A wire network of seven cells at flux 1/12 per square

· · 1 ·
2 3 1 4
5 3 · 6
7 3 · ·

Equal digits mark the unit squares of one cell, and thin wires follow the cells' outlines. With f = 1/12 flux quanta per square, bound the lowest eigenvalue λ of (−i d/ds − a)², where a is the vector potential along a wire and junctions are Kirchhoff. In a superconductor, λ sets the Little–Parks shift of Tc.

Bounds are rounded outwards (lower ones down, upper ones up). Percentages come from the printed bounds.

From the picture's lower left corner, the junctions are at A(1, 3), B(2, 3), C(3, 3), D(0, 2), E(1, 2), F(2, 2), G(3, 2), H(4, 2), I(0, 1), J(1, 1), K(1, 0). A ring of length P whose flux is δ from an integer costs at least (2πδ/P)². Share out each wire's kinetic energy among rings:

cells enclosed | wires | P | flux | level | share | share×level ≥
4 | CG CH GH | 4 | 1/12 | π²/576 | 1/5 | 0.0034
6 | GH GH′ | 4 | 1/12 | π²/576 | 1/2 | 0.0085
4, 6 | CG CH GH′ | 6 | 1/6 | π²/324 | 1/5 | 0.0060
1, 3, 4 | AB AE BC CH EJ FG FK GH JK | 14 | 1/2 | π²/196 | 3/10 | 0.0151
1, 3, 5 | AB AE BC CG DE DI FG FK IJ JK | 14 | 1/2 | π²/196 | 2/5 | 0.0201
1, 4, 6 | BC BF CH FG GH′ | 10 | 1/3 | π²/225 | 3/10 | 0.0131
2, 3, 7 | AB AD BF DE EJ FK IJ IK | 12 | 5/12 | 25π²/5184 | 1/5 | 0.0095
2, 5, 7 | AD AE DI EJ IK JK | 8 | 1/4 | π²/256 | 3/10 | 0.0115
2, 3, 5, 7 | AB AD BF DI FK IK | 10 | 1/2 | π²/100 | 1/10 | 0.0098

No wire's shares may exceed 1 in all, and each wire collects share×level from every ring through it. The phase θ is for later.

wire | cells beside it | ℓ | θ = 2πf∫x dy | share used | cost per probability
AB | 3 | 1 | 0 | 1 | 0.0151 + 0.0201 + 0.0095 + 0.0098 = 0.0545
AD | 2 | 2 | 0 | 3/5 | 0.0095 + 0.0115 + 0.0098 = 0.0308
AE | 2, 3 | 1 | −π/6 | 1 | 0.0151 + 0.0201 + 0.0115 = 0.0467
BC | 1 | 3 | −π/6 | 1 | 0.0151 + 0.0201 + 0.0131 = 0.0483
BF | 1, 3 | 1 | −π/3 | 3/5 | 0.0131 + 0.0095 + 0.0098 = 0.0324
CG | 1, 4 | 1 | −π/2 | 4/5 | 0.0034 + 0.0060 + 0.0201 = 0.0295
CH | 4 | 2 | −2π/3 | 1 | 0.0034 + 0.0060 + 0.0151 + 0.0131 = 0.0376
DE | 2, 5 | 1 | 0 | 3/5 | 0.0201 + 0.0095 = 0.0296
DI | 5 | 1 | 0 | 4/5 | 0.0201 + 0.0115 + 0.0098 = 0.0414
EJ | 3, 5 | 1 | −π/6 | 4/5 | 0.0151 + 0.0095 + 0.0115 = 0.0361
FG | 1 | 1 | 0 | 1 | 0.0151 + 0.0201 + 0.0131 = 0.0483
FK | 3 | 3 | −2π/3 | 1 | 0.0151 + 0.0201 + 0.0095 + 0.0098 = 0.0545
GH | 4, 6 | 1 | 0 | 1 | 0.0034 + 0.0085 + 0.0151 = 0.0270
GH′ | 6 | 3 | π/6 | 1 | 0.0085 + 0.0060 + 0.0131 = 0.0276
IJ | 5, 7 | 1 | 0 | 3/5 | 0.0201 + 0.0095 = 0.0296
IK | 7 | 2 | 0 | 3/5 | 0.0095 + 0.0115 + 0.0098 = 0.0308
JK | 3, 7 | 1 | −π/6 | 1 | 0.0151 + 0.0201 + 0.0115 = 0.0467

The cheapest wire bounds the whole, so λ ≥ 0.0270, set by GH. From above, London's trial state has constant modulus. If its phase winds (0, 0, 0, 0, 0, 0, 0) times around the cells, its loop currents 2πj obey Kirchhoff's equations, with lengths as resistances and winding − flux as the source:

6j₁ − j₃ − j₄ = −1/6
4j₂ − j₃ − j₅ = −1/12
−j₁ − j₂ + 8j₃ − j₅ − j₇ = −1/4
−j₁ + 4j₄ − j₆ = −1/12
−j₂ − j₃ + 4j₅ − j₇ = −1/12
−j₄ + 4j₆ = −1/12
−j₃ − j₅ + 4j₇ = −1/12

Thus j ≈ (−0.04381, −0.05002, −0.05674, −0.03946, −0.06003, −0.03070, −0.05002), and Σj×(right side) ≈ 0.04067. Times 4π², over the total length 26, this gives λ ≤ 0.06176. The windings (0, 0, 1, 0, 0, 0, 0) give the next-lowest value, 0.1167.

Solving on each wire gives an exact count. The levels below k² number Σ⌊kℓ/π⌋ plus the negative pivots of the Hermitian matrix with diagonal Σ cot kℓ and off-diagonals −Σexp(iθ)/sin kℓ.

Here every kℓ is below π, so only the pivots count.

k | pivots, A to K | count
0.2423 | 9.99, 7.48, 6.77, 9.42, 7.15, 6.53, 7.61, 0.572, 6.89, 4.03, 0.0039 | 0
0.2424 | 9.99, 7.47, 6.76, 9.41, 7.14, 6.53, 7.61, 0.569, 6.88, 4.02, −0.0055 | 1

The count gives 0.058709 ≤ λ ≤ 0.058758. The rings reach 46% of that upper bound, and London's exceeds it by 5.1%.

The three methods at this and other fields:

flux f | rings' bound, best shares | λ | London's bound | windings
1/20 | 0.0118 | 0.0219 to 0.0220 | 0.0223 | (0, 0, 0, 0, 0, 0, 0)
1/12 | 0.0280 | 0.058709 to 0.058758 | 0.0618 | (0, 0, 0, 0, 0, 0, 0)
1/10 | 0.0382 | 0.0799 to 0.0800 | 0.0890 | (0, 0, 0, 0, 0, 0, 0)
1/5 | 0.0693 | 0.155 to 0.156 | 0.170 | (0, 0, 1, 0, 0, 0, 0)
3/10 | 0.0838 | 0.206 to 0.207 | 0.280 | (1, 0, 1, 0, 0, 0, 0)
2/5 | 0.0476 | 0.205 to 0.206 | 0.365 | (1, 0, 1, 0, 1, 0, 0)
1/2 | 0.106 | 0.203 to 0.204 | 0.398 | (1, 0, 2, 0, 1, 1, 0)